Lattice gas on the maple-leaf lattice, with V₁, V₁′, V₁″ and V₂′

The infinite maple-leaf lattice consists of the integer points (x, y) with x + 3y not divisible by 7, with metric R² = x² + xy + y². Each site has an occupation n = 0 or 1, and H = Σ V nᵢnⱼ, counting each pair once, with couplings labelled by symmetry class.

class | R² | example | pairs per site
1 | 1 | (1,0) to (2,0) | 1
1′ | 1 | (1,0) to (0,1) | 1
1″ | 1 | (0,1) to (1,1) | 1/2
2′ | 3 | (2,0) to (0,1) | 1

Bound the least energy per site E₀ at each density θ from 0 to 1/2, for (V₁, V₁′, V₁″, V₂′) = (12, 4, 9, 1), (8, 6, 5, 3), (8, 1, 8, 2) and (3, 2, 2, 1).

With spatial averages θ = ⟨n⟩ and P = ⟨nᵢnⱼ⟩, the energy per site is E = V₁P₁ + V₁′P₁′ + (1/2)V₁″P₁″ + V₂′P₂′. An inequality that holds in every state of a small cluster can be averaged over all the cluster's symmetry images. That makes it a linear constraint on these moments in any configuration, periodic or not. Below, a, b, c, … are the values on a cluster's sites, in order, and brackets give the classes of their pairs. Coexisting domains of two structures attain the chord between their points (θ, E). Kanamori's method proves a chord to be E₀ by writing E minus the chord as a sum of nonnegative terms.

For (12, 4, 9, 1), E = 12P₁ + 4P₁′ + (9/2)P₁″ + P₂′. A search of periodic cells suggests these structures, with moments (θ, P₁, P₁′, P₁″, P₂′):
I: the empty lattice; (0, 0, 0, 0, 0); E = 0
II: particles only at (0,−1), (2,−1), (0,1), (2,1), (0,3), (0,5), with periods (6,−2), (2,4) (24-site cell); (1/4, 0, 0, 0, 0); E = 0
III: particles only where x − y ≡ 0 mod 3 (18-site cell); (1/3, 0, 0, 0, 1/3); E = 1/3
IV: particles only where x − 4y ≡ 1, 2, 3, 9, 10, 12, 13, 15 mod 21 (18-site cell); (4/9, 1/9, 2/9, 0, 2/9); E = 22/9
V: particles only where y ≡ 0 mod 2 (12-site cell); (1/2, 1/6, 1/6, 1/6, 1/6); E = 43/12

Chord I–II is exact, as E = 12P₁ + 4P₁′ + (9/2)P₁″ + P₂′ ≥ 0.
On the rhombus a (1,0), b (2,0), c (0,1), d (1,1) [ab, ad, bd in class 1; ac in 1′; cd in 1″; bc in 2′], the integer N = a+b+c+d has ⟨N⟩ = 4θ and ⟨N²⟩ = 4θ + 6P₁ + 2P₁′ + 2P₁″ + 2P₂′, so (N−1)(N−2) ≥ 0 gives L₁ = 1 − 4θ + 3P₁ + P₁′ + P₁″ + P₂′ ≥ 0.
Chord II–III is exact, as E − (4θ − 1) = L₁ + 9P₁ + 3P₁′ + (7/2)P₁″ ≥ 0.
On the equilateral triangle a (1,0), b (0,1), c (1,1) [ac in 1; ab in 1′; bc in 1″], (a+b+c−1)(a+b+c−2) ≥ 0 gives L₂ = 1 − 3θ + P₁ + P₁′ + P₁″ ≥ 0.
On (1,0), (2,0), (1,1) [all pairs in class 1], (a+b+c−1)(a+b+c−2) ≥ 0 gives L₃ = 1 − 3θ + 3P₁ ≥ 0.
Chord III–IV is exact, as E − (19θ − 6) = L₁ + 3L₂ + 2L₃ + (1/2)P₁″ ≥ 0.
On (2,0), (0,1), (1,1) [ac in 1; bc in 1″; ab in 2′], (a+b+c−1)(a+b+c−2) ≥ 0 gives L₄ = 1 − 3θ + P₁ + P₁″ + P₂′ ≥ 0.
Chord IV–V is exact, as E − ((41/2)θ − 20/3) = (1/2)L₁ + (7/2)L₂ + (13/6)L₃ + (1/2)L₄ ≥ 0.

So at chemical potential μ the ground state has θ = 1/4 for 0 < μ < 4, θ = 1/3 for 4 < μ < 19 and θ = 4/9 for 19 < μ < 41/2. A linear program at fixed θ also bounds E₀, starting from the range that the one-site moment leaves each term alone (Fréchet's inequalities). The table gives its bound at the θ of II, III, IV and V as larger clusters are admitted, and the worst gap there, relative to the 37/18 by which III beats a random arrangement with the same θ, which has E = 43/18.

θ | 1/4 | 1/3 | 4/9 | 1/2 | gap
each term alone (Fréchet) | 0 | 0 | 0 | 0 | 174%
plus L on ≤ 3 sites | 0 | 0 | 7/3 | 7/2 | 16%
plus L on ≤ 4 sites | 0 | 1/3 | 22/9 | 43/12 | 0

For (8, 6, 5, 3), E = 8P₁ + 6P₁′ + (5/2)P₁″ + 3P₂′. The candidates are:
I: θ = 0, E = 0
II: θ = 1/4, E = 0
VI: particles only where 2x − y ≡ 2, 5 mod 7 (6-site cell); (1/3, 0, 0, 1/3, 0); E = 5/6
VII: particles only where 2x − y ≡ 1, 2, 6, 8, 12, 13, 17, 18 mod 21 (18-site cell); (4/9, 1/9, 0, 2/9, 2/9); E = 19/9
VIII: particles only where 2x − y ≡ 1, 2, 5, 6, 10, 11 mod 14 (12-site cell); (1/2, 1/6, 0, 1/3, 1/3); E = 19/6

Chord I–II is exact, as E = 8P₁ + 6P₁′ + (5/2)P₁″ + 3P₂′ ≥ 0.
Chord II–VI is exact, as E − (10θ − 5/2) = (5/2)L₁ + (1/2)P₁ + (7/2)P₁′ + (1/2)P₂′ ≥ 0.
On (1,0), (2,0), (0,1) [ab in 1; ac in 1′; bc in 2′], (a+b+c−1)(a+b+c−2) ≥ 0 gives L₅ = 1 − 3θ + P₁ + P₁′ + P₂′ ≥ 0.
Chord VI–VII is exact, as E − ((23/2)θ − 3) = (5/2)L₁ + (1/2)L₅ + 3P₁′ ≥ 0.
Chord VII–VIII is exact, as E − (19θ − 19/3) = (5/2)L₂ + (5/6)L₃ + 3L₅ + (1/2)P₁′ ≥ 0.
So θ = 1/4 for 0 < μ < 10, θ = 1/3 for 10 < μ < 23/2 and θ = 4/9 for 23/2 < μ < 19. At θ = 4/9 the linear program's bound, with Fréchet's inequalities always kept, drops from 19/9 to 2 without L₅. No other single L matters there.

For (8, 1, 8, 2), E = 8P₁ + P₁′ + 4P₁″ + 2P₂′. The candidates are:
I: θ = 0, E = 0
II: θ = 1/4, E = 0
IX: particles only where x − 4y ≡ 1, 4, 5, 16, 17, 20 mod 21 (18-site cell); (1/3, 0, 1/3, 0, 0); E = 1/3
IV: θ = 4/9, E = 14/9
X: particles only where 2x − y ≡ 1, 2, 3 mod 7 (6-site cell); (1/2, 1/6, 1/3, 0, 1/3); E = 7/3

Chord I–II is exact, as E = 8P₁ + P₁′ + 4P₁″ + 2P₂′ ≥ 0.
Chord II–IX is exact, as E − (4θ − 1) = L₁ + 5P₁ + 3P₁″ + P₂′ ≥ 0.
Chord IX–IV is exact, as E − (11θ − 10/3) = L₁ + (4/3)L₃ + L₄ + 2P₁″ ≥ 0.
Chord IV–X is exact, as E − (14θ − 14/3) = L₂ + (5/3)L₃ + 2L₄ + P₁″ ≥ 0.
So θ = 1/4 for 0 < μ < 4, θ = 1/3 for 4 < μ < 11 and θ = 4/9 for 11 < μ < 14. At θ = 1/2 the linear program's bound drops from 7/3 to 13/6 without L₂, 3/2 without L₃ and 11/6 without L₄. No other single L matters there.

For (3, 2, 2, 1), E = 3P₁ + 2P₁′ + P₁″ + P₂′. The candidates are:
I: θ = 0, E = 0
II: θ = 1/4, E = 0
VII: θ = 4/9, E = 7/9
XI: vacancies only where 2x − y ≡ 1, 2, 6, 8, 12, 13, 17, 18 mod 21 (18-site cell); (5/9, 2/9, 1/9, 1/3, 1/3); E = 14/9

Chord I–II is exact, as E = 3P₁ + 2P₁′ + P₁″ + P₂′ ≥ 0.
Chord II–VII is exact, as E − (4θ − 1) = L₁ + P₁′ ≥ 0.
Chord VII–XI is exact, as E − (7θ − 7/3) = L₂ + (1/3)L₃ + L₅ ≥ 0.
So θ = 1/4 for 0 < μ < 4 and θ = 4/9 for 4 < μ < 7.

The searches whose results were kept took under 0.01 s, with candidate clusters and inequalities already listed.